# Decoupling the two spins with squares of Cholesky vectors: one C–N σ bond and one N–H σ bond of formamidine with the three bonds at N1 each 16° out of plane

Formamidine (CH₄N₂, SMILES NC=N, with its heavy atoms numbered from the left), with the three bonds at N1 each 16° out of plane. Bond lengths in Å: N1–C 1.36; N1–H4 1.01. We keep 4 electrons in 4 localized RHF/cc-pVDZ orbitals, and freeze the other 20. Filled in the mean field: 1 = σ(N1–C), 2 = σ(N1–H4). Empty: 3 = σ*(N1–H4), 4 = σ*(N1–C). The exchange integrals (pq|pq) listed below are rounded up, to keep the repulsion positive.

H = Σ h_pq E_pq + ½ Σ (pq|rs) (E_pq E_rs − δ_qr E_ps), where E_pq = a†_p↑ a_q↑ + a†_p↓ a_q↓. It is defined by these rounded integrals, in millihartree, with h_pq = h_qp and (pq|rs) = (qp|rs) = (rs|pq). Any others are zero.
h11 = −2702, h22 = −2550, h33 = −1505, h44 = −1407, h12 = −217, h13 = −43, h14 = −253, h23 = −276, h24 = −55, h34 = −23
(11|11) = 804, (11|22) = 487, (11|33) = 460, (11|44) = 704, (22|22) = 770, (22|33) = 679, (22|44) = 463, (33|33) = 664, (33|44) = 439, (44|44) = 682
(12|12) = 24, (13|13) = 21, (14|14) = 164, (23|23) = 167, (24|24) = 21, (34|34) = 20
(11|12) = 20, (11|13) = −3, (11|14) = 46, (11|23) = 122, (11|24) = 31, (11|34) = −6, (22|12) = 32, (22|13) = 29, (22|14) = 112, (22|23) = 51, (22|24) = 5, (33|12) = 19, (33|13) = 20, (33|14) = 109, (33|23) = 14, (33|24) = −1, (33|34) = −6, (44|12) = 12, (44|13) = −5, (44|14) = 14, (44|23) = 117, (44|24) = 23, (44|34) = −10
(12|13) = 18, (12|14) = 12, (12|23) = 10, (12|24) = 17, (12|34) = 16, (13|14) = 1, (13|23) = −6, (13|24) = 14, (13|34) = 18, (14|23) = 55, (14|24) = −6, (14|34) = −9, (23|24) = 4, (23|34) = −10, (24|34) = 17

Proved bounds are rounded outwards, and the gaps between them come from the printed numbers. Means, estimates and other approximate numbers below are rounded one at a time, so a list of them can miss its exact total in the last digit, and one that shows as zero may just be small. The bounds and gains that are used to compare choices come from unrounded coefficients, so a proof with rounded ones can differ from them. Choices that are combined are tuned again together, so their gains do not simply add.

The aim is to bound the lowest energy E of 4 electrons from below. Every level has a state with two electrons of each spin. One spin then has 6 states, against 36 for both together. So the plan is to pay for the repulsion between opposite spins with squares, and to solve what is left for each spin exactly.

## A trial state

H is small enough to diagonalize numerically, so we use the ground state and its energy to choose a short trial state, allowing up to seven configurations and 26 determinants in all. For an upper bound, mix these configurations, where |↑↓20⟩ means a†_1↑ a†_2↓ a†_3↑ a†_3↓ acting on the vacuum, and so on:
φ1 = |2200⟩
φ2 = |2020⟩
φ3 = |0202⟩
φ4 = |↑↑↓↓⟩ − 2|↑↓↑↓⟩ + |↑↓↓↑⟩ + |↓↑↑↓⟩ − 2|↓↑↓↑⟩ + |↓↓↑↑⟩
φ5 = |↑↓20⟩ − |↓↑20⟩
φ6 = |0022⟩
The determinant |2200⟩ has the energy −2·2702 − 2·2550 + 804 + 770 + 4·487 − 2·24 = −7030. By the Slater–Condon rules, the lower triangle of ⟨φi|H + 7030|φj⟩ is
φ1: 0
φ2: 167, 1882
φ3: 164, 0, 2378
φ4: 330, 234, 234, 26922
φ5: 12, −306, 0, 234, 4066
φ6: 0, 164, 167, 330, −12, 4268
Take ψ = 100 φ1 − 9 φ2 − 7 φ3 − φ4 − φ5 + φ6. Then ⟨ψ|H + 7030|ψ⟩ = −297858 and ⟨ψ|ψ⟩ = 10145, so E ≤ −7030 − 297858/10145 ≤ −7059.3.

## The repulsion between the spins

For one spin, let δn1 be the occupation of orbital 1 less its value in φ1, let T12 = a†_1 a_2 + a†_2 a_1, and so on, and let X_pq be δn_p for p = q and T_pq for p < q. Then
H = −2548 + H↑ + H↓ + C, with C = Σ (pq|rs) X_pq↑ X_rs↓.
Here H↑ has all the terms that act only on up electrons, along with the mean field of the down electrons in φ1, and likewise H↓. Eliminate δn4, since the δn add up to zero, and factorize C by Cholesky's method, each time taking the largest remaining diagonal element among the T that excite φ1. With the vectors rounded, and their weights lowered to keep the rest positive,
C = 165 L1↑ L1↓ + 145 L2↑ L2↓ + 20 L3↑ L3↓ + 10 L4↑ L4↓ + C′
L1 = T23 + 0.03 δn1 − 0.4 δn2 − 0.62 δn3 + 0.06 T12 − 0.04 T13 + 0.33 T14 + 0.02 T24 − 0.06 T34
L2 = T14 + 0.21 δn1 + 0.82 δn2 + 0.88 δn3 + 0.06 T12 + 0.02 T13 − 0.05 T24 − 0.04 T34
L3 = T13 + 0.08 δn1 + 1.4 δn2 + 0.89 δn3 + 0.88 T12 + 0.01 T14 + 0.03 T23 + 0.69 T24 + 0.86 T34
L4 = T24 + 0.75 δn1 − 2.72 δn2 − 2.52 δn3 + 0.46 T12 + 0.04 T13 + 0.03 T23 + 0.46 T34
Exact elimination shows that the matrix of C′ is positive too, so C′ is a sum of more such terms.

## The plain squares

The square (L↑ + L↓)² shows that L↑ L↓ ≥ −½ L↑² − ½ L↓². Using this for every term cancels the repulsion within each spin too, and leaves each spin the one-electron operator
F = −2427.5 − 626.5 δn1 − 527 δn2 + 337 δn3 + 483.5 δn4 − 133 T12 + 15.5 T14 + 20 T23 + 2 T24 − 29.5 T34
Its lowest eigenvalue, rounded down and checked in exact arithmetic, gives Onsager's bound, E ≥ −2548 − 2·2428.2 = −7404.4, which is about 345.1 below the upper bound. In φ1, each T_ia from a filled to an empty orbital has ⟨T_ia²⟩ = 1, so these squares have the mean Σ (ia|ia) = 21 + 164 + 167 + 21 = 373.

## Squares that nearly vanish

Let A be the anti-Hermitian partner of L, with a†_i a_a − a†_a a_i in place of each such T_ia, and no other terms. Then L + A annihilates φ1. For any w > 0 and any y,
w |L↑ + y A↑ + L↓/4w|² = ½ L↑ L↓ + w |L↑ + y A↑|² + L↓²/16w,
where |B|² = B†B, and the same square with the spins exchanged pays for the other half. The plain square has w = ¼ and y = 0. With y near 1, a larger w lowers φ1 less, but lowers the state that L excites more. Suppose that L has the weight K, and that the state excited by its first T lies Δ above φ1 in F. If nothing else mattered, the best values would be w = √(Δ² + K²)/4K and y = Δ/√(Δ² + K²), and would raise the bound by K + Δ − √(Δ² + K²).

That estimate takes each vector alone, and ignores all other states and terms. The last column is what each really adds to those above it, with every w and y tuned (computed, not proved).

| vector | K | Δ | estimated w | estimated gain | computed gain |
| --- | --- | --- | --- | --- | --- |
| L1 | 165 | 864 | 1.3 | 149.4 | 159.2 |
| L2 | 145 | 1110 | 1.9 | 135.6 | 127.1 |
| L3 | 20 | 963.5 | 12.0 | 19.8 | 29.3 |
| L4 | 10 | 1010.5 | 25.3 | 10.0 | 10.5 |

Treat L1, L2, L3 and L4, and keep the plain squares for the rest. Each spin is then left with the matrix F − Σ K (w |L + y A|² + L²/16w − ½ L²). Rounding can spoil the best w and y, so for a proof we tune them three times, with different safety margins, and keep the best rounded set.
Tuning gives (w, y) = (1, 0.93) for L1, (w, y) = (1.33, 1) for L2, (w, y) = (2.3, 1.09) for L3 and (w, y) = (1.78, 1.05) for L4. With one spin's occupations written in a row, the diagonal elements of its matrix are then about
1100: −2264, 1010: −2110, 0110: −1971, 1001: −1903, 0101: −2086, 0011: −2142
Its lowest eigenvector has a weight of about 0.97 on the mean field, and its lowest eigenvalue is at least −2265.2. So E ≥ −2548 − 2·2265.2 = −7078.4.

The lower bound is at most 19.1 below the upper bound. Evaluating each nonnegative part in ψ shows where that slack lies.

| part | slack |
| --- | --- |
| the squares for L1 | 2.1 |
| the squares for L2 | 2.1 |
| the squares for L3 | 3.2 |
| the squares for L4 | 1.1 |
| the plain squares for the rest of C | 6.0 |
| each spin's matrix, above its lowest eigenvalue | 4.5 |
| rounding of the total and of the rows above | 0.1 |

We also tried measuring each X in the squares from a new centre, found by a numerical search. A proof with the new centres doesn't raise the bound, so keep the simpler one.

## Result

So −7078.4 ≤ E ≤ −7059.3 is proved for this Hamiltonian. The window is 19.1 millihartree wide, against the 29.3 by which the upper bound lies below the mean-field determinant. Diagonalizing in floating point gives E ≈ −7060.0, which isn't part of the proof.

# The same method for one C–N σ bond and one N–H σ bond of formamidine with the three bonds at N1 each 40° out of plane

Formamidine (CH₄N₂, SMILES NC=N, with its heavy atoms numbered from the left), with the three bonds at N1 each 40° out of plane. Bond lengths in Å: N1–C 1.36; N1–H4 1.01. We keep 4 electrons in 4 localized RHF/cc-pVDZ orbitals, and freeze the other 20. Filled in the mean field: 1 = σ(N1–C), 2 = σ(N1–H4). Empty: 3 = σ*(N1–H4), 4 = σ*(N1–C). The exchange integrals (pq|pq) listed below are rounded up, to keep the repulsion positive.

H = Σ h_pq E_pq + ½ Σ (pq|rs) (E_pq E_rs − δ_qr E_ps), where E_pq = a†_p↑ a_q↑ + a†_p↓ a_q↓. It is defined by these rounded integrals, in millihartree, with h_pq = h_qp and (pq|rs) = (qp|rs) = (rs|pq). Any others are zero.
h11 = −2751, h22 = −2531, h33 = −1555, h44 = −1476, h12 = −272, h13 = −73, h14 = −214, h23 = −218, h24 = −65, h34 = −16
(11|11) = 796, (11|22) = 520, (11|33) = 484, (11|44) = 696, (22|22) = 737, (22|33) = 661, (22|44) = 487, (33|33) = 654, (33|44) = 459, (44|44) = 672
(12|12) = 33, (13|13) = 20, (14|14) = 164, (23|23) = 166, (24|24) = 20, (34|34) = 17
(11|12) = 23, (11|13) = 28, (11|14) = 35, (11|23) = 104, (11|24) = 21, (11|34) = 4, (22|12) = 47, (22|13) = 19, (22|14) = 99, (22|23) = 30, (22|24) = 25, (22|34) = 8, (33|12) = 33, (33|13) = 12, (33|14) = 94, (33|23) = −5, (33|24) = 15, (33|34) = 3, (44|12) = 15, (44|13) = 20, (44|14) = 11, (44|23) = 102, (44|24) = 15, (44|34) = −1
(12|13) = 19, (12|14) = 2, (12|23) = −7, (12|24) = 19, (12|34) = 17, (13|14) = −1, (13|23) = 3, (13|24) = 15, (13|34) = 15, (14|23) = 60, (14|24) = −3, (14|34) = 5, (23|24) = −1, (24|34) = 16

The aim is to bound the lowest energy E of 4 electrons from below. Every level has a state with two electrons of each spin. One spin then has 6 states, against 36 for both together.

## A trial state

H is small enough to diagonalize numerically, so we use the ground state and its energy to choose a short trial state, allowing up to seven configurations and 26 determinants in all. For an upper bound, mix these configurations, where |↑↓02⟩ means a†_1↑ a†_2↓ a†_4↑ a†_4↓ acting on the vacuum, and so on:
φ1 = |2200⟩
φ2 = |2020⟩
φ3 = |0202⟩
φ4 = |↑↑↓↓⟩ − 2|↑↓↑↓⟩ + |↑↓↓↑⟩ + |↓↑↑↓⟩ − 2|↓↑↓↑⟩ + |↓↓↑↑⟩
φ5 = |↑↓02⟩ − |↓↑02⟩
φ6 = |0022⟩
The determinant |2200⟩ has the energy −2·2751 − 2·2531 + 796 + 737 + 4·520 − 2·33 = −7017. By the Slater–Condon rules, the lower triangle of ⟨φi|H + 7017|φj⟩ is
φ1: 0
φ2: 166, 1751
φ3: 164, 0, 2320
φ4: 360, 258, 258, 25932
φ5: 6, 0, −384, 24, 4380
φ6: 0, 164, 166, 360, 6, 4083
Take ψ = 500 φ1 − 46 φ2 − 35 φ3 − 6 φ4 − 4 φ5 + 4 φ6. Then ⟨ψ|H + 7017|ψ⟩ = −7923820 and ⟨ψ|ψ⟩ = 253821, so E ≤ −7017 − 7923820/253821 ≤ −7048.2.

## The repulsion between the spins

For one spin, let δn1 be the occupation of orbital 1 less its value in φ1, let T12 = a†_1 a_2 + a†_2 a_1, and so on, and let X_pq be δn_p for p = q and T_pq for p < q. Then
H = −2573 + H↑ + H↓ + C, with C = Σ (pq|rs) X_pq↑ X_rs↓.
Eliminate δn4, since the δn add up to zero, and factorize C by Cholesky's method, each time taking the largest remaining diagonal element among the T that excite φ1. With the vectors rounded, and their weights lowered to keep the rest positive,
C = 165 L1↑ L1↓ + 141 L2↑ L2↓ + 19 L3↑ L3↓ + 9 L4↑ L4↓ + C′
L1 = T23 + 0.01 δn1 − 0.43 δn2 − 0.64 δn3 − 0.04 T12 + 0.02 T13 + 0.36 T14 − 0.01 T24
L2 = T14 + 0.16 δn1 + 0.8 δn2 + 0.85 δn3 + 0.03 T12 − 0.02 T13 − 0.02 T24 + 0.04 T34
L3 = T24 + 0.32 δn1 + 0.58 δn2 + 0.07 δn3 + 0.95 T12 + 0.75 T13 + 0.02 T14 + 0.03 T23 + 0.81 T34
L4 = T13 + 0.42 δn1 − 0.61 δn2 − 0.49 δn3 + 0.62 T12 + 0.04 T14 − 0.08 T23 + 0.08 T24 + 0.39 T34
Exact elimination shows that the matrix of C′ is positive too, so C′ is a sum of more such terms.

## The plain squares

The square (L↑ + L↓)² shows that L↑ L↓ ≥ −½ L↑² − ½ L↓². Using this for every term cancels the repulsion within each spin too, and leaves each spin the one-electron operator
F = −2407 − 625.5 δn1 − 495 δn2 + 306.5 δn3 + 453.5 δn4 − 167 T12 + 2 T13 + 14 T14 + 20 T23 + 6 T24 + 8 T34
Its lowest eigenvalue, rounded down and checked in exact arithmetic, gives Onsager's bound, E ≥ −2573 − 2·2407.8 = −7388.6, which is about 340.4 below the upper bound. In φ1, each T_ia from a filled to an empty orbital has ⟨T_ia²⟩ = 1, so these squares have the mean Σ (ia|ia) = 20 + 164 + 166 + 20 = 370.

## Squares that nearly vanish

The last column is what each really adds to those above it, with every w and y tuned (computed, not proved).

| vector | K | Δ | estimated w | estimated gain | computed gain |
| --- | --- | --- | --- | --- | --- |
| L1 | 165 | 801.5 | 1.2 | 148.2 | 160.0 |
| L2 | 141 | 1079 | 1.9 | 131.8 | 122.3 |
| L3 | 19 | 948.5 | 12.5 | 18.8 | 28.9 |
| L4 | 9 | 932 | 25.9 | 9.0 | 7.9 |

Treat L1, L2, L3 and L4, and keep the plain squares for the rest.
Tuning gives (w, y) = (0.89, 0.92) for L1, (w, y) = (1.25, 0.99) for L2, (w, y) = (1.87, 1.08) for L3 and (w, y) = (1.5, 1.01) for L4. With one spin's occupations written in a row, the diagonal elements of its matrix are then about
1100: −2247, 1010: −2062, 0110: −1741, 1001: −1741, 0101: −2008, 0011: −1995
Its lowest eigenvector has a weight of about 0.98 on the mean field, and its lowest eigenvalue is at least −2248.2. So E ≥ −2573 − 2·2248.2 = −7069.4.

The lower bound is at most 21.2 below the upper bound.

| part | slack |
| --- | --- |
| the squares for L1 | 3.0 |
| the squares for L2 | 2.6 |
| the squares for L3 | 2.7 |
| the squares for L4 | 0.9 |
| the plain squares for the rest of C | 5.1 |
| each spin's matrix, above its lowest eigenvalue | 6.8 |
| rounding of the total and of the rows above | 0.1 |

## Recentring

Each spin can now move away from the mean field without paying for the repulsion between the two spins' displacements. To make it pay, measure each X from a new centre x. Then
C = Σ (pq|rs) [(X↑ − x)_pq (X↓ − x)_rs + x_pq (X↑ + X↓ − x)_rs].
Treat the first term as before, with the same A, and give each spin its own linear term and half of the constant. The best centres are the means of the X in the lowest state, or mixture of states, that results.

In the present eigenvector, the largest means are about 0.08 for T13, −0.14 for T14 and −0.21 for T23. A numerical search leads to the centres −0.01 for δn1, −0.01 for δn2, 0.01 for δn3, 0.01 for δn4, 0.01 for T12, 0.01 for T13, −0.01 for T23 and −0.01 for T34.
Tuning gives (w, y) = (0.95, 0.91) for L1, (w, y) = (1.29, 0.97) for L2, (w, y) = (2.1, 1.08) for L3 and (w, y) = (1.98, 1.01) for L4. With one spin's occupations written in a row, the diagonal elements of its matrix are then about
1100: −2246, 1010: −2100, 0110: −1783, 1001: −1778, 0101: −2028, 0011: −2084
Its lowest eigenvector has a weight of about 1.00 on the mean field, and its lowest eigenvalue is at least −2246.6. So E ≥ −2573 − 2·2246.6 = −7066.2.

The lower bound is at most 18.0 below the upper bound.

| part | slack |
| --- | --- |
| the squares for L1 | 2.8 |
| the squares for L2 | 2.6 |
| the squares for L3 | 2.7 |
| the squares for L4 | 0.8 |
| the plain squares for the rest of C | 5.1 |
| each spin's matrix, above its lowest eigenvalue | 4.1 |
| rounding of the total and of the rows above | −0.1 |

## Result

So −7066.2 ≤ E ≤ −7048.2 is proved for this Hamiltonian. The window is 18.0 millihartree wide, against the 31.2 by which the upper bound lies below the mean-field determinant. Diagonalizing in floating point gives E ≈ −7048.9, which isn't part of the proof.

# The same method for 6 electrons in 4 orbitals of methyl isocyanate

Methyl isocyanate (C₂H₃NO, SMILES CN=C=O, with its heavy atoms numbered from the left). Bond lengths in Å: N–C3 1.19; C3–O 1.16. We keep 6 electrons in 4 localized RHF/6-31G* orbitals, and freeze the other 24. Filled in the mean field: 1 = sp(O), 2 = π(C3–O), 3 = π(N–C3). Empty: 4 = π*(N–C3–O). The exchange integrals (pq|pq) listed below are rounded up, to keep the repulsion positive.

H = Σ h_pq E_pq + ½ Σ (pq|rs) (E_pq E_rs − δ_qr E_ps), where E_pq = a†_p↑ a_q↑ + a†_p↓ a_q↓. It is defined by these rounded integrals, in units of 5 millihartree, with h_pq = h_qp and (pq|rs) = (qp|rs) = (rs|pq). Any others are zero.
h11 = −683, h22 = −606, h33 = −419, h44 = −409, h23 = −16, h24 = −60, h34 = 36
(11|11) = 176, (11|22) = 132, (11|33) = 46, (11|44) = 78, (22|22) = 136, (22|33) = 56, (22|44) = 90, (33|33) = 115, (33|44) = 94, (44|44) = 106
(12|12) = 17, (13|13) = 1, (14|14) = 6, (23|23) = 3, (24|24) = 20, (34|34) = 23
(11|23) = −2, (11|24) = 34, (11|34) = −13, (22|23) = 1, (22|24) = 25, (22|34) = −16, (33|23) = −1, (33|24) = −14, (33|34) = 16, (44|23) = 4, (44|24) = −7, (44|34) = −6
(12|13) = −2, (12|14) = 9, (13|14) = −1, (23|24) = −3, (23|34) = −6, (24|34) = −1

The aim is to bound the lowest energy E of 6 electrons from below. Every level has a state with three electrons of each spin. One spin then has 4 states, against 16 for both together.

## A trial state

H is small enough to diagonalize numerically, so we use the ground state and its energy to choose a short trial state, allowing up to seven configurations and 26 determinants in all. For an upper bound, mix these configurations, where |2↑2↓⟩ means a†_1↑ a†_1↓ a†_2↑ a†_3↑ a†_3↓ a†_4↓ acting on the vacuum, and so on:
φ1 = |2220⟩
φ2 = |2202⟩
φ3 = |2022⟩
φ4 = |2↑2↓⟩ − |2↓2↑⟩
The determinant |2220⟩ has the energy −2·683 − 2·606 − 2·419 + 176 + 136 + 115 + 4·132 + 4·46 + 4·56 − 2·17 − 2·1 − 2·3 = −2095. By the Slater–Condon rules, the lower triangle of ⟨φi|H + 2095|φj⟩ is
φ1: 0
φ2: 23, 231
φ3: 20, 3, 282
φ4: 4, 12, −60, 260
Take ψ = 50 φ1 − 5 φ2 − 4 φ3 − φ4. Then ⟨ψ|H + 2095|ψ⟩ = −9593 and ⟨ψ|ψ⟩ = 2543, so E ≤ −2095 − 9593/2543 ≤ −2098.77.

## The repulsion between the spins

For one spin, let δn1 be the occupation of orbital 1 less its value in φ1, let T12 = a†_1 a_2 + a†_2 a_1, and so on, and let X_pq be δn_p for p = q and T_pq for p < q. Then
H = −895 + H↑ + H↓ + C, with C = Σ (pq|rs) X_pq↑ X_rs↓.
Eliminate δn4, since the δn add up to zero, and factorize C by Cholesky's method, each time taking the largest remaining diagonal element among the T that excite φ1. With the vectors rounded, and their weights lowered to keep the rest positive,
C = 22.8 L1↑ L1↓ + 19.8 L2↑ L2↓ + 5.9 L3↑ L3↓ + C′
L1 = T34 − 0.3 δn1 − 0.43 δn2 + 0.96 δn3 − 0.26 T23 − 0.04 T24
L2 = T24 + 2.04 δn1 + 1.58 δn2 − 0.31 δn3 − 0.16 T23
L3 = T14 + 1.5 T12 − 0.17 T13
Exact elimination shows that the matrix of C′ is positive too, so C′ is a sum of more such terms.

## The plain squares

The square (L↑ + L↓)² shows that L↑ L↓ ≥ −½ L↑² − ½ L↓². Using this for every term cancels the repulsion within each spin too, and leaves each spin the one-electron operator
F = −624.5 − 75 δn1 − 46 δn2 − 56 δn3 + 37.5 δn4 − 18.5 T23 + 19.5 T24 + 7 T34
Its lowest eigenvalue, rounded down and checked in exact arithmetic, gives Onsager's bound, E ≥ −895 − 2·628.92 = −2152.84, which is about 54.07 below the upper bound. In φ1, each T_ia from a filled to an empty orbital has ⟨T_ia²⟩ = 1, so these squares have the mean Σ (ia|ia) = 6 + 20 + 23 = 49.

## Squares that nearly vanish

The last column is what each really adds to those above it, with every w and y tuned (computed, not proved).

| vector | K | Δ | estimated w | estimated gain | computed gain |
| --- | --- | --- | --- | --- | --- |
| L1 | 22.8 | 93.5 | 1.1 | 20.06 | 14.06 |
| L2 | 19.8 | 83.5 | 1.1 | 17.48 | 21.71 |
| L3 | 5.9 | 112.5 | 4.8 | 5.75 | 9.05 |

Treat L1, L2 and L3, and keep the plain squares for the rest.
Tuning gives (w, y) = (0.62, 0.85) for L1, (w, y) = (0.48, 1.12) for L2 and (w, y) = (0.96, 1.27) for L3. With one spin's occupations written in a row, the diagonal elements of its matrix are then about
1110: −606.4, 1101: −575.6, 1011: −590.2, 0111: −555.2
Its lowest eigenvector has a weight of about 0.99 on the mean field, and its lowest eigenvalue is at least −606.54. So E ≥ −895 − 2·606.54 = −2108.08.

The lower bound is at most 9.31 below the upper bound.

| part | slack |
| --- | --- |
| the squares for L1 | 2.26 |
| the squares for L2 | 3.59 |
| the squares for L3 | 1.63 |
| the plain squares for the rest of C | 0.78 |
| each spin's matrix, above its lowest eigenvalue | 1.05 |

## Recentring

Each spin can now move away from the mean field without paying for the repulsion between the two spins' displacements. To make it pay, measure each X from a new centre x.

In the present eigenvector, the largest means are about 0.01 for δn4, −0.18 for T24 and −0.02 for T34. A numerical search leads to the centres −0.03 for δn2, −0.03 for δn3, 0.06 for δn4, 0.06 for T23, −0.05 for T24 and 0.02 for T34.
Tuning gives (w, y) = (0.62, 0.91) for L1, (w, y) = (0.56, 0.99) for L2 and (w, y) = (0.88, 1.07) for L3. With one spin's occupations written in a row, the diagonal elements of its matrix are then about
1110: −605.5, 1101: −579.6, 1011: −586.0, 0111: −543.2
Its lowest eigenvector has a weight of about 1.00 on the mean field, and its lowest eigenvalue is at least −605.57. So E ≥ −895 − 2·605.57 = −2106.14.

The lower bound is at most 7.37 below the upper bound.

| part | slack |
| --- | --- |
| the squares for L1 | 1.94 |
| the squares for L2 | 2.80 |
| the squares for L3 | 1.05 |
| the plain squares for the rest of C | 0.80 |
| each spin's matrix, above its lowest eigenvalue | 0.78 |

## Result

So −2106.14 ≤ E ≤ −2098.77 is proved for this Hamiltonian. The window is 7.37 wide (about 37 millihartree), against the 3.77 by which the upper bound lies below the mean-field determinant. Diagonalizing in floating point gives E ≈ −2098.94, which isn't part of the proof.